XY network of six spins with a uniform cavity mode

With Pauli matrices X, Y, Z, and no cut-off on the quanta, whose energy is the unit,
H = h + a†a + gV(a + a†), g = 0.2,
h = X₁ + X₂ + X₃ + X₄ + X₅ + X₆ − 0.25(X₁X₂ + Y₁Y₂ + X₂X₃ + Y₂Y₃ + X₂X₅ + Y₂Y₅ + X₃X₄ + Y₃Y₄ + X₃X₆ + Y₃Y₆ + X₄X₅ + Y₄Y₅ + X₄X₆ + Y₄Y₆ + X₅X₆ + Y₅Y₆),
V = Z₁ + Z₂ + Z₃ + Z₄ + Z₅ + Z₆.
Enclose the lowest energy E.

Bounds are rounded outwards (lower ones down, upper ones up). Gaps come from the printed numbers.

h has the lowest level −8.0922. With |A|² = A†A, dropping |a + gV|² leaves h − 0.04V² ≥ −8.288, where
V² = 6 + 2(Z₁Z₂ + Z₁Z₃ + Z₁Z₄ + Z₁Z₅ + Z₁Z₆ + Z₂Z₃ + Z₂Z₄ + Z₂Z₅ + Z₂Z₆ + Z₃Z₄ + Z₃Z₅ + Z₃Z₆ + Z₄Z₅ + Z₄Z₆ + Z₅Z₆).
The bound ignores the commutators
C = [h, V] = −2i(Y₁ + Y₂ + Y₃ + Y₄ + Y₅ + Y₆),
D = [V, C] = −4(X₁ + X₂ + X₃ + X₄ + X₅ + X₆),
C†C = 24 + 8(Y₁Y₂ + Y₁Y₃ + Y₁Y₄ + Y₁Y₅ + Y₁Y₆ + Y₂Y₃ + Y₂Y₄ + Y₂Y₅ + Y₂Y₆ + Y₃Y₄ + Y₃Y₅ + Y₃Y₆ + Y₄Y₅ + Y₄Y₆ + Y₅Y₆).

Eigenstates have ⟨[H, Va]⟩ = ⟨(C − V)a − gV²⟩ = 0. Adding cg times this and its adjoint turns the square into |a + g(1 − c)V − gcC|², and leaves h − g²[(1 + c²)V² − c(1 − c)D + c²C†C]. Its lowest level, a lower bound on E for any c, is at least −8.216 at c = 0.1, −8.196 at 0.15, −8.188 at 0.2, −8.192 at 0.25 and −8.207 at 0.3 (near the best of eleven values tried, 20 ms in all). For c = 0.2 the operator is
h − 0.0416V² + 0.0064D − 0.0016C†C = −0.288 + 0.9744(X₁ + X₂ + X₃ + X₄ + X₅ + X₆) − 0.25(X₁X₂ + X₂X₃ + X₂X₅ + X₃X₄ + X₃X₆ + X₄X₅ + X₄X₆ + X₅X₆) − 0.2628(Y₁Y₂ + Y₂Y₃ + Y₂Y₅ + Y₃Y₄ + Y₃Y₆ + Y₄Y₅ + Y₄Y₆ + Y₅Y₆) − 0.0832(Z₁Z₂ + Z₁Z₃ + Z₁Z₄ + Z₁Z₅ + Z₁Z₆ + Z₂Z₃ + Z₂Z₄ + Z₂Z₅ + Z₂Z₆ + Z₃Z₄ + Z₃Z₅ + Z₃Z₆ + Z₄Z₅ + Z₄Z₆ + Z₅Z₆) − 0.0128(Y₁Y₃ + Y₁Y₄ + Y₁Y₅ + Y₁Y₆ + Y₂Y₄ + Y₂Y₆ + Y₃Y₅).

The adiabatic bound works with the coordinate q = (a + a†)/2 instead. The zero-point energy of an oscillator of frequency κ gives a†a ≥ (1 − κ²)q² − (1 − κ)/2, and what is left can be minimized at each q. The lowest level of h + 0.4qV is concave in q, so it lies above its chords, and its slope is at most 2.4 in size. At q = 0, ±0.2, …, ±1.4 it is at least −8.093, −8.104, −8.138, −8.194, −8.272, −8.371, −8.492, −8.635. With κ = 0.7 the worst piece is −5.275 − 2.4q + 0.51q² − 0.15, at q ≈ 2.353, so E ≥ −8.249. A finer and wider grid gives −8.169 at κ = 0.85, and a coherent state at q = 0 gives E ≤ −8.092.

Ritz gives −8.1430 with 1 quantum, −8.14719 with 2 and −8.1476041 with 4. From below, E ≥ x if every 64×64 pivot Fₙ = h + n − x − (n + 1)g²VFₙ₊₁⁻¹V is positive, where a completed square shows Fₙ ≥ n/2 for large n. With that and Ritz at 17 quanta, E is in [−8.1476067, −8.1476066] (60 ms). Relative to the shift from h's level (≈ 0.0554) the gaps are 253% (square), 73% (commutator) and 39% (adiabatic).

uncertified means | h | V² | D | C†C
lowest level at c = 0 | −8.08 | 5.28 | 23.86 | 27.10
at c = 0.2 | −8.08 | 5.12 | 23.84 | 27.89
Ritz state, with ⟨a†a⟩ ≈ 0.021 | −8.05 | 4.89 | 23.63 | 30.67

As g varies, with the lower bounds on the left:
g | square | commutator (c) | adiabatic (κ) | E | coherent state
0.05 | −8.104 | −8.098 (0.2) | −8.098 (0.99) | [−8.096, −8.095] | −8.092
0.1 | −8.139 | −8.115 (0.2) | −8.113 (0.96) | [−8.106, −8.105] | −8.092
0.15 | −8.199 | −8.144 (0.2) | −8.141 (0.92) | [−8.123, −8.122] | −8.092
0.2 | −8.288 | −8.188 (0.2) | −8.169 (0.85) | [−8.148, −8.147] | −8.092
0.3 | −8.586 | −8.343 (0.25) | −8.294 (0.6) | [−8.238, −8.237] | −8.092
0.4 | −9.197 | −8.757 (0.25) | −8.674 (0.1) | [−8.494, −8.493] | −8.202